Weighted clusters for the spin-1/2 XXZ model on the J₁–J₂ triangular lattice, J = (−1, −1), Δ = −1.5

Spins 1/2 sit on the infinite J₁–J₂ triangular lattice. Its 2D cell has one site (A), and A(1,0) is A shifted by (1,0) cells. Each cell's six bonds form two symmetry classes:
class 1, J₁ = −1: A–A(1,0), A–A(0,1), A–A(1,−1) (first neighbours, making a connected net)
class 2, J₂ = −1: A–A(1,1), A–A(2,−1), A–A(1,−2) (second neighbours, making separate nets)
H = Σ J (SˣᵢSˣⱼ + SʸᵢSʸⱼ + Δ SᶻᵢSᶻⱼ) counts each bond once, with Δ = −1.5 and ħ = 1. Bound the ground-state energy per site, e.

Bounds are rounded outwards (lower ones down, upper ones up). Unless stated otherwise, gaps and percentages come from the printed numbers.

Let t₁, t₂ be the means of ⟨SˣSˣ + SʸSʸ⟩ over each class and z₁, z₂ those of ⟨SᶻSᶻ⟩ over each class. Then e = −3t₁ − 3t₂ + 4.5 z₁ + 4.5 z₂. One bond splits by its total Sᶻ, with levels −0.875, 0.125, 0.375. Term by term, e ≥ −6 × 0.875 = −5.2500.

Any state bounds e from above. These repeat a unit along the given cell vectors, perhaps with commuting or disjoint gates on top, so that interval arithmetic can evaluate them on the infinite lattice.
optimized unit | repeated by | e ≤
one unentangled spin | (1,0) (0,1) | −1.5 + 10⁻⁶
one spin with 6 commuting gates exp(−iθSᶻSᶻ), one a bond, in local axes | (1,0) (0,1) | −1.6928
one 16-site cluster | (3,2) (2,−4) | −1.6213
one 16-site cluster joined by four 4-site gates | (3,2) (2,−4) | −1.6710

For Anderson's cluster bound, spread one cell's total couplings, −3 for t₁, −3 for t₂, 4.5 for z₁ and 4.5 for z₂, over the matching terms in a cluster, to make an operator W. Averaged over its symmetry copies, ⟨W⟩ = e in the ground state, so e ≥ λ for its lowest eigenvalue λ. The weights can be tuned, and other terms added with weights that cancel over equivalent places, since neither changes that average. These are six of 50 clusters tried with tuned weights, each the best trade-off of bound and simplicity in its size range, except V, picked as a weaker contrast:
I, A with four of its twelve neighbours: A, A(−1,0), A(0,−1), A(−1,1), A(1,0)
II, a triangle with four of its 19 neighbours: A, A(1,0), A(0,−1), A(−1,1), A(2,−2), A(−1,0), A(0,1)
III, a class-1 triangle with six of its 18 neighbours: A, A(1,0), A(0,1), A(1,1), A(1,−1), A(2,0), A(2,−1), A(−1,0), A(−1,2)
IV, A with ten of its twelve neighbours and one further site: A, A(−1,0), A(0,−1), A(−1,1), A(1,0), A(0,1), A(1,−1), A(−2,0), A(−1,−1), A(−2,1), A(1,−2), A(−1,2)
V, a class-2 triangle with nine of its 22 neighbours: A, A(1,1), A(−1,2), A(1,0), A(−1,1), A(0,2), A(−1,0), A(2,0), A(1,−1), A(1,2), A(−2,2), A(−1,3)
VI, A with its twelve neighbours: A, A(1,0), A(−1,0), A(0,1), A(0,−1), A(1,−1), A(−1,1), A(1,1), A(−1,−1), A(2,−1), A(−2,1), A(1,−2), A(−1,2)

The table has certified lower bounds on e, with the number of free weights in brackets. The gap is from a row's best bound to the best trial state's energy, relative to that energy's magnitude, 1.6928.
cluster | sites | bonds by class | equal weights | tuned weights | added pair terms | added four-site terms | gap | seconds
I | 5 | 6+3 | −2.3667 | −2.3156 (8) | none free | −2.3117 (12) | 37% | 0.2
II | 7 | 9+6 | −2.2252 | −2.1349 (14) | −2.1269 (16) | −2.1191 (64) | 25% | 0.9
III | 9 | 14+10 | −2.0718 | −2.0057 (22) | −1.9785 (30) | not run | 17% | 3
IV | 12 | 23+15 | −2.0100 | −1.8797 (40) | −1.8587 (64) | not run | 9.8% | 45
V | 12 | 18+12 | −2.1584 | −2.0974 (4) | −2.0740 (6) | −2.0567 (50) | 21% | 7
VI | 13 | 24+18 | −1.9646 | −1.8082 (8) | −1.8082 (10) | not run | 6.8% | 3
On VI, tuned weights close 58% of the gap from −1.9646 and added pair terms none. The 9 sites of III beat the 12 of V by 0.0782.

Number the sites of V from 1 to 12. Each row's terms share its weight evenly.
for | terms | equal weight | mean in a ground state of that W | tuned weight
t₁ | 1–4, 1–5, 2–4, 2–6, 3–5, 3–6 | −1 | 0.260 | −1.1
t₁ | 1–7, 1–9, 2–8, 2–10, 3–11, 3–12, 4–8, 4–9, 5–7, 5–11, 6–10, 6–12 | −2 | 0.237 | −1.9
t₂ | 1–2, 1–3, 2–3, 4–5, 4–6, 5–6 | −1.5 | 0.288 | −3.1
t₂ | 7–9, 7–11, 8–9, 8–10, 10–12, 11–12 | −1.5 | 0.299 | 0.1
z₁ | 1–4, 1–5, 2–4, 2–6, 3–5, 3–6 | 1.5 | −0.039 | 2.8
z₁ | 1–7, 1–9, 2–8, 2–10, 3–11, 3–12, 4–8, 4–9, 5–7, 5–11, 6–10, 6–12 | 3 | −0.037 | 1.7
z₂ | 1–2, 1–3, 2–3, 4–5, 4–6, 5–6 | 2.25 | −0.061 | 3.9
z₂ | 7–9, 7–11, 8–9, 8–10, 10–12, 11–12 | 2.25 | −0.106 | 0.6
Equal weights let z₂ be −0.106 on 7–9 but −0.061 on the equivalent 1–2. Tuning gives these two terms the weights 0.10 and 0.65, and both means become −0.070 in a mixture of the tuned W's lowest states. For total Sᶻ = 0, 1, 2, 3, 4, W's lowest levels are −2.0974, −2.0567, −1.9333, −1.7067, −1.1513, and no other sector goes below the least of them. With these rounded weights, interval Cholesky factorization proves W ≥ −2.0975, so e ≥ −2.0975. The table's −2.0974 comes from a separate certificate, with the weights tuned to seven decimals.

That optimum still tells apart operators that the lattice makes equivalent. Added terms equalize the sets (a) and (b) in turn.
set | added terms | mean just before its turn | weight
(a) | Sᶻ₁Sᶻ₆, Sᶻ₃Sᶻ₄, Sᶻ₂Sᶻ₅ | 0.021 | 2.91
(a) | Sᶻ₁Sᶻ₈, Sᶻ₃Sᶻ₁₀, Sᶻ₄Sᶻ₁₀, Sᶻ₅Sᶻ₉, Sᶻ₅Sᶻ₁₂, Sᶻ₆Sᶻ₈, Sᶻ₃Sᶻ₇, Sᶻ₄Sᶻ₇, Sᶻ₂Sᶻ₉, Sᶻ₁Sᶻ₁₁, Sᶻ₆Sᶻ₁₁, Sᶻ₂Sᶻ₁₂ | 0.006 | −2.91
(b) | SˣSˣ + SʸSʸ on 1–6, 2–5, 3–4 | 0.212 | 1.86
(b) | SˣSˣ + SʸSʸ on 1–8, 1–11, 2–9, 2–12, 3–7, 3–10, 4–7, 4–10, 5–9, 5–12, 6–8, 6–11 | 0.205 | −1.86
The eight earlier weights are now −1.12, −1.88, −2.32, −0.68, 4.89, −0.39, 4.05, 0.45. With this rounding, W ≥ −2.0740, so e ≥ −2.0740, a gain of 0.0235. With unrounded weights, the two steps bring 63% and 37% of the gain.

The best lower bound is the table's entry for VI with tuned weights, whose certificate isn't printed. So −1.8082 ≤ e ≤ −1.6928, which is 0.1928 to 0.3082 below the unentangled state's −1.5. Diagonalizing 16 sites with periods (4,−4) (1,3) gives an uncertified −1.7923.
uncertified mean | optimum of cluster VI | best trial state | difference × coefficient in e
t₁ | 0.2686 | 0.2551 | 0.0405
t₂ | 0.2686 | 0.2511 | 0.0525
z₁ | −0.0219 | −0.0186 | 0.0149
z₂ | −0.0219 | −0.0201 | 0.0081
The last column adds up to 0.1160, which differs from cluster VI's gap of 0.1154 owing to rounding.

Retuning cluster IV, without added terms, at other values of Δ gives these bounds, beside its uncertified means:
Δ | e ≥ | t₁ | t₂ | z₁ | z₂
−3 | −2.1763 | 0.22 | 0.26 | −0.03 | −0.05
−2.5 | −2.0622 | 0.24 | 0.27 | −0.03 | −0.05
−2 | −1.9662 | 0.26 | 0.28 | −0.02 | −0.04
−1 | −1.7975 | 0.27 | 0.28 | −0.02 | −0.03
−0.5 | −1.7186 | 0.27 | 0.28 | −0.02 | −0.03
0.5 | −1.5698 | 0.27 | 0.28 | −0.02 | −0.03
Used as a trial state at another Δ, the original ground state has energy e + (−3z₁ − 3z₂)(Δ + 1.5), which can't be below that row's bound. Since e ≤ −1.6928, Δ = 0.5 gives 3z₁ + 3z₂ ≤ (−1.5698 + 1.6928)/(−2) ≤ −0.061 and Δ = −3 gives 3z₁ + 3z₂ ≥ (−2.1763 + 1.6928)/1.5 ≥ −0.323.